The lowest energy per electron in the attractive Hubbard model on the checkerboard lattice

Spin-½ electrons move on an infinite two-dimensional lattice with sites A and B in each cell. Each cell's bonds, with the far end's cell offset in brackets, are of two types:
  α (sides): A–B, A–B(1,0), B–A(0,1), A–B(1,−1), with t = 1
  β (diagonals): A–A(1,0), B–B(0,1), with t = 0.5
Each site has six bonds.

  H = −Σ_bonds t T_ij + Σ_sites U d_i,

with T_ij = Σ_σ (c†_iσ c_jσ + h.c.), n_i = n_i↑ + n_i↓ and d_i = n_i↑ n_i↓. Here U = −6. What is the least x = x_c for which H + xN ≥ 0 at every electron number N? Then −x_c is the infimum of the energy per electron.

Bounds are rounded outwards (lower ones down, upper ones up), and Lanczos's values of Δ up; a tiny safety margin can shift even round values. Percentages come from the printed bounds.

A lower bound on x_c. A pair of energy Δ shows that x_c ≥ −Δ/2. At wave vector k the one-electron levels solve ε² + (cos k₁ + cos k₂)ε − 4 − 4 cos k₁ − 4 cos k₂ − 1.5 cos(k₁ + k₂) − 1.5 cos(k₁ − k₂) = 0. Apply c†_A↑ c†_A↓ + c†_B↑ c†_B↓, summed over the cells R with phase exp(ik·R) at k = (0, 0), to the empty lattice. Lanczos's recursion from this state has the diagonal elements −6, −8/3, −312/145, ≈−1.4484, ≈−2.6467 and squared couplings 18, 145/9, ≈18.249, ≈15.906. Numbers marked ≈ are rounded from exact fractions, which the later steps use. Two vectors give Δ = −13/3 − √(25/9 + 18) ≤ −8.8915, and further ones −9.6869, −9.9949 and −10.1288.
A larger basis has every configuration, up to translation, that H reaches in a few steps from a pair within one site. With 158 of them, the lowest Δ is about −10.190 at k = (0, 0), −9.488 at (0, π/2), −8.186 at (0, π), −9.556 at (π/3, π/3), −8.088 at (2π/3, 2π/3), −7.746 at (π, π/2) and −7.221 at (π, π). At k = (0, 0) the proved bounds are:
steps | configurations | x_c is at least
1 | 14 | 4.4999
2 | 46 | 4.9363
3 | 94 | 5.0521
4 | 158 | 5.0949
6 | 334 | 5.1220
9 | 718 | 5.1296
10 | 878 | 5.1301
One electron at k = (0, 0) has energy at most −5.0000, so x_c ≥ 5, which is no better.

An upper bound. Spread the terms of one cell of H + xN over equivalent places in a cluster operator h, or in several (I, II, …). The whole is then a positive sum of symmetric copies of these, so if the empty state is lowest in each, it is an exact ground state. The table has the least x for which this was proved, with each type of term's total shared equally and with the shares optimized. In equal sharing, each of several clusters counts once for every symmetric copy that it has per cell. All sites are equivalent. Sites are named by position, so B10 is site B of cell (1,0).
row | sites | bonds | equal weights | optimized | excess over 5.1301 | seconds
(a) | A00 B00; A00 A10 | 1α; 1β | 7.685 | 6.721 | 31% | <0.1
(b) | A01 B10 A11 | 2α 1β | 6.382 | 6.295 | 23% | <0.1
(c) | A01 B10 A11 B11 | 4α 2β | 6.064 | 6.064 | 18% | <0.1
(d) | A01 B01 B10 A11 B11 | 5α 2β | 6.444 | 5.904 | 15% | 0.2
(e) | A01 B01 A02 B10 A11 B11 | 7α 2β | 6.282 | 5.805 | 13% | 0.4
(f) | A01 A02 B10 A11 B11 A12 | 6α 3β | 6.481 | 5.792 | 13% | 0.3
(g) | A01 A02 B10 A11 B11 A12 B12 | 8α 4β | 6.175 | 5.711 | 11% | 1

Row (a), with sites numbered from 1 as listed, has bonds α 12 in I and β 12 in II. At x = 6.73, take
  h on I = −4 T_12 − 9.6(d_1 + d_2)/2 + 10.765(n_1 + n_2)/2.
  h on II = −T_12 − 2.4(d_1 + d_2)/2 + 2.695(n_1 + n_2)/2.
With 1, 2, … electrons the lowest levels are all positive: about 1.38, 0.01, 7.35, 11.93 on I; 0.35, 0.007, 1.84, 2.99 on II. So x_c ≤ 6.73. The table's 6.721 has a separate certificate, not shown, with less rounded coefficients.

Row (b) has bonds α 12 23, β 13. At x = 6.3, take
  h = −4(T_12 + T_23)/2 − T_13 − 6.166(d_1 + d_3)/2 − 5.834 d_2 + 7.044(n_1 + n_3)/2 + 5.556 n_2.
The levels are all positive: about 0.83, 0.008, 3.55, 5.37, 10.79, 13.20. So x_c ≤ 6.3. The table's 6.295 has a separate certificate.

Row (d) has bonds α 12 13 15 34 45, β 14 35. At x = 5.91, take
  h = −1.838 T_12 − 2.914(T_13 + T_15)/2 + 0.752(T_34 + T_45)/2 − 1.384 T_14 + 0.384 T_35 − 9.851 d_1 − 2.096 d_2 − 0.069(d_3 + d_5)/2 + 0.016 d_4 + 8.491 n_1 + 2.121 n_2 + 0.855(n_3 + n_5)/2 + 0.353 n_4.
The levels are all positive: about 0.003, 0.006, 0.009, 0.02, 0.05, 0.06, 1.38, 2.04, 8.61, 11.64. So x_c ≤ 5.91. The table's 5.904 has a separate certificate.

Row (e) has bonds α 12 14 16 23 36 45 56, β 15 46. At x = 5.81, take
  h = −1.162(T_12 + T_36)/2 − 1.419(T_14 + T_56)/2 − 1.263 T_16 + 0.149 T_23 − 0.305 T_45 − (T_15 + T_46)/2 − 8.557(d_1 + d_6)/2 + 0.104(d_2 + d_3)/2 − 3.547(d_4 + d_5)/2 + 7.725(n_1 + n_6)/2 + 0.443(n_2 + n_3)/2 + 3.452(n_4 + n_5)/2.
The levels are all positive: about 0.006, 0.003, 0.005, 0.03, 0.55, 1.00, 2.46, 2.94, 5.32, 6.37, 10.03, 11.24. So x_c ≤ 5.81. The table's 5.805 has a separate certificate.

Row (g) is best, and equal weights reach only 6.064. Result: 5.1301 ≤ x_c ≤ 5.711. So no larger complex can lie more than 0.5809 per electron below the best of the trial states. The upper bound comes from row (g), by a separate certificate that is not shown.